Two qubits with ZZ coupling, and one mode with transverse coupling

With Pauli matrices X, Y, Z and an untruncated oscillator a, in units of a's quantum,
H = 0.25(Z₁ + Z₂) + Z₁Z₂ + a†a + 0.5X₁(a + a†).
Bound the ground energy E from below, by sums of squares and by constraints on the ground state's moments.

Bounds are rounded outwards (lower ones down, upper ones up). Gaps and percentages come from the printed numbers, unless stated otherwise.

H is real and commutes with Z₂ and Z₁(−1)^(a†a). A Ritz state with up to 6 quanta gives E ≤ −1.10647558, which is S ≈ 0.106 below the uncoupled level at −1.000. Dropping the square A†A with A = 0.5X₁ + a leaves −0.25 + 0.25(Z₁ + Z₂) + Z₁Z₂, so E ≥ −1.2500, a gap of 1.4 S.

Any other squares A†A may be dropped too, if what remains acts on the qubits alone. Letting A combine a, a† and qubit operators of the same symmetry gives −1.1125, closing 96% of that gap. Further terms in A, the best pair first, with the runners-up in brackets:
Z₁Z₂a and Z₁Z₂a†: −1.10681, 99.8% closed (in their place, the pair with Z₁a would reach about −1.10853 and that with Z₂a −1.11245).

Pruned and rounded, such a certificate is H = R + Σ Qᵢⱼvᵢ†vⱼ, with Q positive semidefinite and given by its lower triangle:
v = (X₁, iY₁Z₂, a, a†),
Q = [0.466; −0.375, 0.339; 0.362, −0.137, 0.941; 0.138, −0.137, 0, 0.059].
Expanding reproduces H's terms with oscillators, here up to adjoints:
X₁a: 0.362 + 0.138 = 0.5
a†a: 0.941 + 0.059 = 1
iY₁Z₂a: 0.137 − 0.137 = 0
What remains is R = −0.864 + 0.25(Z₁ + Z₂) + 0.25Z₁Z₂, whose lowest eigenvalue gives E ≥ −1.114. This short version closes 95% of the first gap.

Allowing every A that is linear in the oscillator is the same as minimizing ⟨H⟩ over moments of degree 2 with all ⟨A†A⟩ ≥ 0, and gives −1.10681. An eigenstate also has ⟨[H, O]⟩ = 0, which that optimum violates. Of the most violated cases, these four gain most, with shares from unrounded bounds:
[H, X₁Z₂a] = −0.5Z₂ + 2iY₁a − X₁Z₂a + 0.5iY₁Z₂a has the mean −0.0028. Imposed alone, it closes 1.2% of what is left.
[H, X₁a] = −0.5 − X₁a + 0.5iY₁a + 2iY₁Z₂a has the mean 0.0028. Imposed alone, it closes 1.2% of what is left.
[H, iY₁Z₂a] = −0.5Z₁Z₂ + 2X₁a + 0.5X₁Z₂a − iY₁Z₂a − Z₁Z₂a² − Z₁Z₂a†a has the mean 0.0028. Imposed alone, it closes under 1% of what is left.
[H, iY₁a] = −0.5Z₁ + 0.5X₁a − iY₁a + 2X₁Z₂a − Z₁a² − Z₁a†a has the mean −0.0028. Imposed alone, it closes under 1% of what is left.
A ground state has ⟨O†[H, O]⟩ ≥ 0 as well, since O cannot lower its energy. One case limits the fourth moment:
O = a²: ⟨X₁a†²a + 2a†²a²⟩ ≤ 0.

In the table O runs over the products whose commutator fits the degree, and ⟨Oᵢ†[H, Oⱼ]⟩ is a positive matrix.
constraints | moments | lower bound | gap/S | time
degree 2: squares | 15 | −1.10681 | 0.0032 | 10 ms
and [H, O] | 15 | −1.10669 | 0.0020 | 20 ms
and O†[H, O] | 15 | −1.10669 | 0.0020 | 30 ms
degree 4: squares alone | 35 | −1.10681 | 0.0032 | 30 ms
and O†[H, O] for O = a² | 35 | −1.10647634 | 7.2e-6 | 30 ms
and [H, O] | 35 | −1.10647610 | 4.9e-6 | 30 ms
and O†[H, O] | 35 | −1.10647560* | 1.9e-7 | 80 ms
*Proved, but the solver was too inaccurate to tell whether these constraints give more.
Squares of degree 4 alone gain nothing, as their quartic terms cannot cancel. The solver's residuals are bounded with the ground state's ‖aᵏψ‖ ≤ 0.5ᵏ, which follows from taking those powers for O. Maximizing ⟨H⟩ under the last row's constraints gives E ≤ −1.1064755 with no trial state.

With ⟨H⟩ held below the Ritz bound, the sixth row encloses these moments of the equal mixture of ground states:
moment | first row's optimum (uncertified) | proved
⟨Z₁⟩ | 0.913 | [0.9132, 0.9134]
⟨Z₂⟩ | −1.000 | [−1.0000, −0.9999]
⟨Z₁Z₂⟩ | −0.913 | [−0.9134, −0.9132]
⟨X₁a⟩ | −0.229 | [−0.2269, −0.2268]
⟨a²⟩ | 0.115 | [0.1134, 0.1135]
⟨a†a⟩ | 0.057 | [0.0553, 0.0554]